Certifying the spin gap of an octagonal bipyramid in the Hubbard model

The 10 sites have one orbital each, and the 24 bonds are 1–2–…–9, 1–8, 1–9, 1–10, 2–9, 2–10, 3–9, 3–10, 4–9, 4–10, 5–9, 5–10, 6–9, 6–10, 7–9, 7–10 and 8–10. The Hamiltonian is H = −Σ tᵢⱼhᵢⱼ + U Σ nᵢ↑nᵢ↓, where hᵢⱼ = Σσ (c†ᵢσ cⱼσ + h.c.) hops along a bond. The hopping tᵢⱼ is −1.5 on 1–2, 1–8, 2–3, 3–4, 4–5, 5–6, 6–7 and 7–8, and −1 on the other bonds, with U = 3.

For eight electrons in this finite lattice model, E(S) is the lowest energy with total spin S. Which spin lies lowest, and by how much?

Bounds are rounded outwards (lower ones down, upper ones up). Gaps and percentages come from the rounded numbers.

The one-electron levels are −3, −2.772, −2.121 (twice), 0 (three times), 2.121 (twice) and 5.772, so eight free electrons close a shell below a gap of 2.121. The table has the first four of the five possible spins.

S | multiplets | free electrons | E(S) ≤ (Lanczos vector)
0 | 13,860 | −20.03 | −16.009
1 | 20,790 | −17.91 | −14.272
2 | 8,250 | −15.79 | −13.042
3 | 1,155 | −13.01 | −11.344

The trial states suggest Δ = E(1) − E(0) ≈ 1.737, but a positive lower bound on Δ needs a lower bound on E(1) above −16.009. We minimize ⟨H⟩ over moments for which ⟨A†B⟩ is a positive semidefinite matrix, and verify the dual solution in interval arithmetic. The sector enters as ⟨A†Z⟩ = 0 for Z = Σnᵢ − 8 and the total Sᶻ − S and S⁺, which annihilate a multiplet's top state. Moments are averaged over the 32 permutations of the sites that preserve H. Rung 0 draws A and B from 1, cᵢσ, nᵢ, nᵢ↑nᵢ↓, cᵢ↑cᵢ↓ and the spins Sᵢ, and each later rung adds a family, all together with adjoints, spin-rotated images and i ↔ j.

rung | added | moments | seconds | E(0) ≥ | E(1) ≥ | Δ ≥ | Δ ≤
0 | – | 41 and 69 | 0.1 | −20.030 | −17.908 | −1.899 | 5.758
1 | nᵢ↓cᵢ↑ on the 10 sites | 54 and 95 | 0.2 | −16.616 | −15.755 | 0.254 | 2.344
2 | Sᶻᵢcⱼ↑ + S⁻ᵢcⱼ↓ on the 24 bonds | 138 and 272 | 0.6 | −16.281 | −15.229 | 0.780 | 2.009
3 | Sᶻᵢcₖ↑ + S⁻ᵢcₖ↓ on the 21 pairs i, k two bonds apart | 277 and 591 | 2.6 | −16.100 | −14.897 | 1.112 | 1.828
4 | nᵢcⱼ↑ on the 24 bonds | 440 and 943 | 9.7 | −16.093 | −14.863 | 1.146 | 1.821
5 | c†ᵢσ cⱼσ′ and cᵢσ cⱼσ′ on the 24 bonds | 501 and 1091 | 11 | −16.093 | −14.851 | 1.158 | 1.821
6 | c†ⱼ↓cᵢ↑cᵢ↓ on the 24 bonds | 694 and 1500 | 18 | −16.078 | −14.789 | 1.220 | 1.806

Rung 1 is the first to prove Δ > 0, and the last bracket is 34% as wide as the expected gap. For the other spins, rung 1 without the condition on S⁺ gives E(S) ≥ −14.126 for all S ≥ 2. So the ground state is a singlet, and these bounds put every other spin at least 1.220 higher. The differences of each rung's two lower bounds, 0.861, 1.052, 1.203, 1.230, 1.242 and 1.289 from rung 1 on, are only estimates. At rung 6, a rotation-invariant mixture with only ⟨S²⟩ ≥ 2 has 694 moments and gives E(1) ≥ −15.659, a loss of 0.870. Keeping Sᶻ = 1 but dropping the condition on S⁺ gives −14.792, a loss of 0.003.

Some uncertified moments at rung 6, beside the symmetry-averaged trial states', are:

moment | S = 0, optimum | S = 0, trial | S = 1, optimum | S = 1, trial
⟨Sᶻ₁⟩ | 0.000 | 0.000 | 0.113 | 0.127
⟨Sᶻ₉⟩ | 0.000 | 0.000 | 0.049 | −0.008
⟨h₁₂⟩ | −1.011 | −1.019 | −0.860 | −0.840
⟨h₁₉⟩ | −0.440 | −0.440 | −0.427 | −0.440
electrons per orbital at −3.000 | 1.952 | 1.954 | 1.938 | 1.934
electrons per orbital at −2.772 | 1.919 | 1.923 | 1.847 | 1.921
electrons per orbital at −2.121 | 1.930 | 1.949 | 1.513 | 1.467
electrons per orbital at 0.000 | 0.066 | 0.052 | 0.370 | 0.376

For other values of U the first rungs give these lower bounds on Δ.

U | E(0) ≤ | E(1) ≤ | difference | rung 1 | rung 2 | rung 3 | rung 4 | rung 5 | rung 6
−8 | −39.668 | −35.003 | 4.665 | 1.729 | 1.954 | 2.362 | 2.781 | 2.888 | 3.376
−2 | −23.646 | −21.300 | 2.346 | 1.325 | 1.413 | 1.578 | 1.711 | 1.827 | 1.955
1 | −18.513 | −16.515 | 1.998 | 1.492 | 1.637 | 1.781 | 1.796 | 1.806 | 1.829
2 | −17.177 | −15.306 | 1.871 | 0.855 | 1.180 | 1.441 | 1.468 | 1.481 | 1.523
4 | −14.998 | −13.462 | 1.536 | −0.295 | 0.431 | 0.801 | 0.836 | 0.847 | 0.924
8 | −12.233 | −11.421 | 0.812 | −1.879 | −0.535 | −0.175 | −0.124 | −0.111 | −0.024
16 | −9.976 | −9.650 | 0.326 | −3.177 | −1.311 | −0.998 | −0.913 | −0.901 | −0.800